Band bottom of a centred rectangular array of quantum dots with plane group c2mm

A particle in the infinite continuum has H = −∇²/(4π²) + V. The cell is spanned by perpendicular vectors of lengths 1 and 1.25, with the extra translation (1/2, 1/2). With centres in fractional coordinates, V = −2 in a disc of radius 0.09 centred at (0, 1/2); V = −2 in discs of radius 0.19 centred at (1/4, 1/4) and (1/4, 3/4); and V = 0 elsewhere. Bound its least energy E₀.

Bounds are rounded outwards (lower ones down, upper ones up), and each term in a sum's upper bound is rounded up. Percentage widths come from the printed numbers.

The discs fill f = 2×π×0.09²/1.25 ≈ 0.040715 and 4×π×0.19²/1.25 ≈ 0.362917 of the cell. So ⟨V⟩ ≈ −0.80726, its variance is σ² ≈ 0.9629, and −2 ≤ E₀ ≤ −0.807. Wave vectors are listed in the reciprocal basis, so exp(2πi G·r) is periodic for integers G = (h, j) with h + j even, and |G|² = h² + 0.64j². The ground state is periodic, and every wave but the constant has kinetic energy t = |G|² ≥ 1.64. Temple's bound is ⟨V⟩ − σ²/(1.64 − 2 − ⟨V⟩) ≥ −2.97, no better than min V. Capping all those t at 1.64 lowers H to 1.64 + V minus 1.64 times the projector on the constant. So E is a lower bound if 1.64 + V − E is positive, with harmonic mean at least 1.64. At E = −1.345 that mean is 1/(0.040715/0.985 + 0.362917/0.985 + 0.596368/2.985) ≈ 1.6405.

The Fourier coefficients are V(G) = Σ V f F S, where F = 2J₁(x)/x at x = 2π|G| × radius, and S is the mean of exp(−2πi G·r) over the centres. Let w sum |V(G)|² over a set of equivalent G, so that by Parseval the w total σ². Off the constant, H ≥ t − 2, so by the Schur complement any E below −0.36 with Σ w/(t − 2 − E) ≤ ⟨V⟩ − E is a lower bound. Try E = −1.103, with F and w calculated from unrounded values:

G | count | t | x | F | S | w | w/(t − 0.897) ≤
(1, 1) | 4 | 1.64 | 0.72, 1.53 | 0.936, 0.735 | −1, 0 | 0.0232 | 0.0313
(0, 2) | 2 | 2.56 | 0.90, 1.91 | 0.901, 0.608 | 1, −1 | 0.2710 | 0.1630
(2, 0) | 2 | 4 | 1.13, 2.39 | 0.848, 0.438 | 1, −1 | 0.1238 | 0.0399
(2, 2) | 4 | 6.56 | 1.45, 3.06 | 0.760, 0.208 | 1, 1 | 0.1806 | 0.0319
(1, 3) | 4 | 6.76 | 1.47, 3.10 | 0.753, 0.193 | −1, 0 | 0.0150 | 0.0026
(3, 1) | 4 | 9.64 | 1.76, 3.71 | 0.661, 0.028 | −1, 0 | 0.0116 | 0.0014
(0, 4) | 2 | 10.24 | 1.81, 3.82 | 0.643, 0.002 | 1, 1 | 0.00586 | 0.0007
(2, 4) | 4 | 14.24 | 2.13, 4.50 | 0.529, −0.103 | 1, −1 | 0.05567 | 0.0042

The remaining 0.2762, or 29% of σ², has t ≥ 14.76 and adds at most 0.0200. The total, 0.2950, is under ⟨V⟩ − E ≥ 0.2957, so E₀ ≥ −1.103, which beats −1.345.

Now keep all waves below t = Λ, and write [g] for a function's matrix in them. Schur's bound subtracts ([V²] − [V]²)/(Λ − 2 − E) from [V]. Capping the kinetic energy at Λ replaces [V] by [1/(Λ + V − E)]⁻¹ − Λ + E, since a positive g is at least [1/g]⁻¹. Either way, E is a lower bound if t plus that matrix has no eigenvalue below E.

waves | Λ | Ritz (upper) | Schur | capped | width/(⟨V⟩ − E₀) | time
1 | 1.64 | −0.80 | −1.60 | −1.35 | 275% | 5 ms
9 | 6.56 | −0.958 | −1.062 | −1.046 | 44% | 5 ms
23 | 14.2 | −0.998 | −1.020 | −1.019 | 10% | 6 ms
67 | 36 | −1.0064 | −1.0106 | −1.0105 | 2.0% | 15 ms
199 | 102 | −1.00723 | −1.00819 | −1.00818 | 0.47% | 0.1 s
593 | 306 | −1.00752 | −1.00771 | −1.00771 | 0.095% | 0.99 s

So −1.00771 ≤ E₀ ≤ −1.00752. The table's percentages take ⟨V⟩ − E₀ as 0.20026. From 67 waves on, the width falls about as Λ^−1.4. The Ritz state has kinetic energy 0.20, and 3.1% and 57% of its weight in the two sets of discs, which fill 4.1% and 36%.

Second-order perturbation theory has Σw/t ≈ 0.0141 + 0.1059 + 0.0310 + 0.0275 + 0.0022 + 0.0012 + 0.0006 + 0.0039, plus at most 0.0188. Its energy, in [−1.013, −0.993], isn't placed on either side of E₀ by these bounds.

At other strengths:

V scaled by | ⟨V⟩ | capped, one wave | E₀ from 199 waves
−1 | 0.807 | 0.409 | [0.6300, 0.6309]
0.25 | −0.202 | −0.240 | [−0.2142, −0.2141]
1 | −0.807 | −1.345 | [−1.00818, −1.00723]
4 | −3.229 | −7.106 | [−5.7662, −5.7579]